Free energy of a lattice gas with plaquette interactions

Each site of the infinite square lattice is empty (0) or occupied (1). Every 2×2 block has Boltzmann weight 1 with one particle, just a diagonal pair or four particles; 2 with just an adjacent pair; and is otherwise forbidden. Bound κ = lim Z^(1/N), where Z sums these weights on a rectangle of N sites with free boundaries. The free energy per site is −kT ln κ.

Bounds are rounded outwards (lower ones down, upper ones up), and the gaps between them come from the printed numbers.

Let λₙ and μₙ be the growth factors of Z per row on an open strip and on a cylinder, with rows of n sites. Building Z column by column instead uses a matrix S that is symmetric, because the weights are mirror symmetric. Rayleigh's principle for S, with half of a strip as trial vector, gives κ^(n−m) ≥ λₙ/λₘ for odd m < n, and tr Sⁿ gives κⁿ ≤ μₙ for even n (Calkin–Wilf).

Each growth factor is the top eigenvalue of a transfer matrix T. Rows equivalent under spatial symmetry form one class. Entry (i, j) sums the weights of all rows of class j that can follow one of class i. Rows that are forbidden, or that nothing can follow, are left out.

Strip of 1, on 0, 1: T = [1 1; 1 1], so λ₁ = 2.
Strip of 2, on 00, 01, 11: T = [0 2 2; 1 3 0; 2 0 1] has the characteristic factor x² − 2x − 7, so λ₂ = 1 + 2√2 ≈ 3.8284.
Cylinder of 2, joined both ways round, on 00, 01, 11: T = [0 2 4; 1 5 0; 4 0 1] has the characteristic factor x³ − 6x² − 13x + 82, so μ₂ ≈ 5.8070.
Strip of 3, on 000, 001, 010, 011, 101, 111: T = [0 0 1 4 1 4; 0 1 1 2 2 0; 1 2 4 0 1 0; 2 2 0 2 0 0; 1 4 1 0 4 0; 4 0 0 0 0 1] maps (28, 23, 32, 18, 42, 17) to (214, 175, 244, 138, 320, 129), so 129/17 ≤ λ₃ ≤ 138/18. Numerically, λ₃ ≈ 7.6255.
Cylinder of 3, on 000, 001, 011, 111: T = [0 0 6 8; 0 2 2 0; 2 2 4 0; 8 0 0 1] maps (59, 6, 23, 54) to (570, 58, 222, 526), so 222/23 ≤ μ₃ ≤ 526/54. Numerically, μ₃ ≈ 9.6883.
Strip of 4, on 0000, 0001, 0010, 0011, 0101, 0110, 0111, 1001, 1011, 1111: T = [0 0 0 0 2 2 8 0 4 8; 0 0 1 2 3 2 4 0 4 0; 0 1 1 2 5 0 0 1 2 0; 0 2 2 4 0 0 0 0 2 0; 1 3 5 0 9 0 0 2 0 0; 2 4 0 0 0 4 0 2 0 0; 4 4 0 0 0 0 2 0 0 0; 0 0 2 0 4 2 0 0 0 0; 2 4 2 2 0 0 0 0 4 0; 8 0 0 0 0 0 0 0 0 1] maps (26, 19, 18, 10, 33, 14, 14, 13, 17, 15) to (394, 289, 269, 148, 496, 210, 208, 196, 252, 223), so 148/10 ≤ λ₄ ≤ 289/19. Numerically, λ₄ ≈ 15.013.
Cylinder of 4, on 0000, 0001, 0011, 0101, 0111, 1111: T = [0 0 0 2 16 16; 0 1 4 5 4 0; 0 4 4 0 0 0; 1 10 0 17 0 0; 4 4 0 0 4 0; 16 0 0 0 0 1] maps (220, 93, 22, 294, 74, 177) to (4604, 1947, 460, 6148, 1548, 3697), so 3697/177 ≤ μ₄ ≤ 1947/93. Numerically, μ₄ ≈ 20.915.
Cylinder of 6, on 000000, 000001, 000011, 000101, 000111, 001001, 001011, 001111, 010101, 010111, 011011, 011111, 111111: T = [0 0 0 0 0 0 0 0 2 24 12 96 64; 0 0 0 1 4 0 8 16 5 24 4 16 0; 0 0 4 4 16 0 8 16 0 0 8 0 0; 0 1 4 9 4 1 20 0 17 4 0 0 0; 0 4 16 4 16 0 0 0 0 4 0 0 0; 0 0 0 2 0 2 8 0 8 0 4 0 0; 0 4 4 10 0 2 8 0 0 0 0 0 0; 0 16 16 0 0 0 0 0 0 0 0 0 0; 1 15 0 51 0 12 0 0 65 0 0 0 0; 4 24 0 4 4 0 0 0 0 16 0 0 0; 4 8 16 0 0 4 0 0 0 0 16 0 0; 16 16 0 0 0 0 0 0 0 0 0 4 0; 64 0 0 0 0 0 0 0 0 0 0 0 1] maps (127, 28, 8, 49, 8, 22, 9, 7, 189, 21, 14, 32, 100) to (10522, 2282, 652, 4032, 648, 1782, 750, 576, 15595, 1744, 1172, 2608, 8228), so 648/8 ≤ μ₆ ≤ 1172/14. Numerically, μ₆ ≈ 82.426.

Each eigenvalue lies between a Rayleigh quotient and the largest ratio (Tv)ᵢ/vᵢ of a positive vector (Collatz–Wielandt), and what follows uses those enclosures unrounded, or the exact values. The table skips some odd n, takes the best m, and gives the least gap so far in ln κ over the estimated entropy, Δ ≈ 0.14 per site.
n | m | κ ≥ | κ ≤ | gap/Δ | time
2 | 1 | 1.9142 | 2.4098 | 164% | <0.01 s
3 | 1 | 1.9526 | – | 150% | <0.01 s
4 | 3 | 1.9687 | 2.1386 | 59% | <0.01 s
5 | 3 | 1.9949 | – | 50% | <0.01 s
6 | 3 | 1.9906 | 2.0862 | 32% | <0.01 s
8 | 5 | 2.0036 | 2.0715 | 24% | <0.01 s
10 | 7 | 2.0126 | 2.0667 | 19% | 0.01 s
12 | 7 | 2.0224 | 2.0650 | 15% | 0.04 s
14 | 9 | 2.0312 | 2.0643 | 12% | 0.2 s
15 | 13 | 2.0598 | – | 1.6% | 0.2 s
16 | 9 | 2.0387 | 2.0640 | 1.5% | 1 s

Parity matters here: λ₉/λ₈ = 2.0682 exceeds κ. The trial vector may also weight the states 0, 1 along each side of the strip: (1, 4) lifts √(λ₃/λ₁) from 1.9526 to 2.0615, and (1, 3) lifts √(λ₅/λ₃) from 1.9949 to 2.0628.

Altogether 2.0628 ≤ κ ≤ 2.0640, so 0.72406 ≤ ln κ ≤ 0.72465. With all weights raised to the powers 1 ∓ 0.1, μ₁₆ gives κ ≤ 1.9471 and κ ≤ 2.1949. As ln κ is convex in that power, chords to κ ≥ 2.0628 bound its slope, the mean log weight per site: 0.577 ≤ ⟨ln w⟩ ≤ 0.621. So the entropy has 0.103 ≤ ln κ − ⟨ln w⟩ ≤ 0.148.